The one-dimensional soft-Coulomb model of [H–He–He–H–H]³⁺

Four electrons on a continuous line repel by w(r) = 1/√(r² + 0.25), in atomic units. Fixed nuclei of charges 1, 2, 2, 1 and 1 at x = −5.25, −2.25, −0.25, 3.75 and 5.25 attract each with v(x) = −1/√((x + 5.25)² + 0.25) − 2/√((x + 2.25)² + 0.25) − 2/√((x + 0.25)² + 0.25) − 1/√((x − 3.75)² + 0.25) − 1/√((x − 5.25)² + 0.25). E is the lowest singlet, and E′ the lowest triplet. Nuclear repulsion is not included.

Bounds, including those on v and orbital energies, are rounded outwards (lower ones down, upper ones up). Gaps come from the printed numbers.

Cutting the line at ±10 with Neumann conditions can only lower E, and v ≥ −0.810 outside. With one, two, three or four electrons out there, their repulsion dropped and the rest bounded as below, the energy is at least −10.874 − 0.810 = −11.684, −8.295 − 2 × 0.810 = −9.915, −4.594 − 3 × 0.810 = −7.024 or −4 × 0.810 = −3.240. So a lower bound for |x| < 10 holds on the whole line, up to −11.684.

At the nuclei, v(−5.25) = −2 − 2/√9.25 − 2/√25.25 − 1/√81.25 − 1/√110.5 = −3.262, v(−2.25) = −1/√9.25 − 4 − 2/√4.25 − 1/√36.25 − 1/√56.5 = −5.598, v(−0.25) = −1/√25.25 − 2/√4.25 − 4 − 1/√16.25 − 1/√30.5 = −5.598, v(3.75) = −1/√81.25 − 2/√36.25 − 2/√16.25 − 2 − 1/√2.5 = −3.572 and v(5.25) = −1/√110.5 − 2/√56.5 − 2/√30.5 − 1/√2.5 − 2 = −3.356. Inside the cuts, orbitals 1 to 7 have energies of at least −4.594, −4.071, −2.958, −2.768, −2.477, −2.235, −1.946. Dropping w gives E ≥ −2 × 4.594 − 2 × 4.071 = −17.330.

A preliminary trial state gives E ≤ −13.14. Bazley's inequality w ≥ P[P(w + c)⁻¹P]⁻¹P − c holds for any projection P and shift c > 0. If P keeps the orbital products with energy under the cutoff −13.14 + 6c, all others stay at or above −13.14, and a finite matrix gives the bound. Projected singly, the pairs in the orbitals (1,1,2,2), even or odd under exchange, would trade means for harmonic means:
pair | number | ⟨w⟩ | 1/⟨1/(w + 0.1)⟩ − 0.1
(1,1) even | 1 | 1.069 | 0.841
(1,2) odd | 3 | 0.966 − 0.381 ≈ 0.585 | 0.521
(1,2) even | 1 | 0.966 + 0.381 ≈ 1.347 | 1.160
(2,2) even | 1 | 0.965 | 0.676
First order is about −17.330 + 1.069 + 3 × 0.585 + 1.347 + 0.965 ≈ −12.194. The cutoff −12.54 keeps 122 singlets and gives −13.241. The best trial state's main configurations in the first eight orbitals have these uncertified weights.
orbitals | energy | in that matrix's lowest state | in the best trial state
(1,1,2,3) | −2 × 4.594 − 4.071 − 2.958 = −16.217 | 0.9059 | 0.8880
(1,2,3,4) | −4.594 − 4.071 − 2.958 − 2.768 = −14.391 | 0.0307 | 0.0351
(1,1,3,5) | −2 × 4.594 − 2.958 − 2.477 = −14.623 | 0.0112 | 0.0159
(1,1,2,6) | −2 × 4.594 − 4.071 − 2.235 = −15.494 | 0.0137 | 0.0127
(1,1,2,4) | −2 × 4.594 − 4.071 − 2.768 = −16.027 | 0.0100 | 0.0097
(1,1,3,4) | −2 × 4.594 − 2.958 − 2.768 = −14.914 | 0.0050 | 0.0064
(1,1,3,7) | −2 × 4.594 − 2.958 − 1.946 = −14.092 | 0.0048 | 0.0061
all others | – | 0.0187 | 0.0261

Rayleigh–Ritz with walls at ±10 gives upper bounds, and gaps are relative to w's effect, 4.16.
c | cutoff | Neumann states | lower | upper | gap | time
0.1 | −12.54 | 122 | −13.241 | −13.152 | 2.1% | 0.10 s
0.3 | −11.34 | 302 | −13.209 | −13.160 | 1.2% | 0.14 s
0.7 | −8.94 | 1265 | −13.185 | −13.167 | 0.43% | 1.1 s
So −13.185 ≤ E ≤ −13.167. Removing electrons in turn (the least spin is lowest, by Lieb–Mattis) leaves [H–He–He–H–H]⁴⁺ in [−10.8713, −10.8685], costing 2.2957 to 2.3165, then [H–He–He–H–H]⁵⁺ in [−8.29450, −8.29447], costing 2.57400 to 2.57683, then [H–He–He–H–H]⁶⁺ in [−4.59378, −4.59377], costing 3.70069 to 3.70073.

The same method encloses the other state.
state | bound without w (inside the cuts) | main orbitals and weight | lower | upper | minus E
lowest triplet | −16.217 | (1,1,2,3), 89% | −13.193 | −13.164 | [−0.026, 0.021]

Moving the five nuclei gives:
spacings | nuclear repulsion | that plus E | E′ − E (≥ 0 by Lieb–Mattis)
2, 1, 3, 0.5 | 9.1003 | [−7.310, −7.287] | [0, 0.033]
2.5, 1.5, 3.5, 1 | 6.6929 | [−7.843, −7.812] | [0, 0.032]
3, 2, 4, 1.5 | 5.29096 | [−7.895, −7.876] | [0, 0.021]
3.5, 2.5, 4.5, 2 | 4.3823 | [−7.862, −7.817] | [0, 0.046]
4.5, 3.5, 5.5, 3 | 3.2714 | [−7.759, −7.708] | [0, 0.055]
So along this path the total has a local minimum between (2.5, 1.5, 3.5, 1) and (3.5, 2.5, 4.5, 2).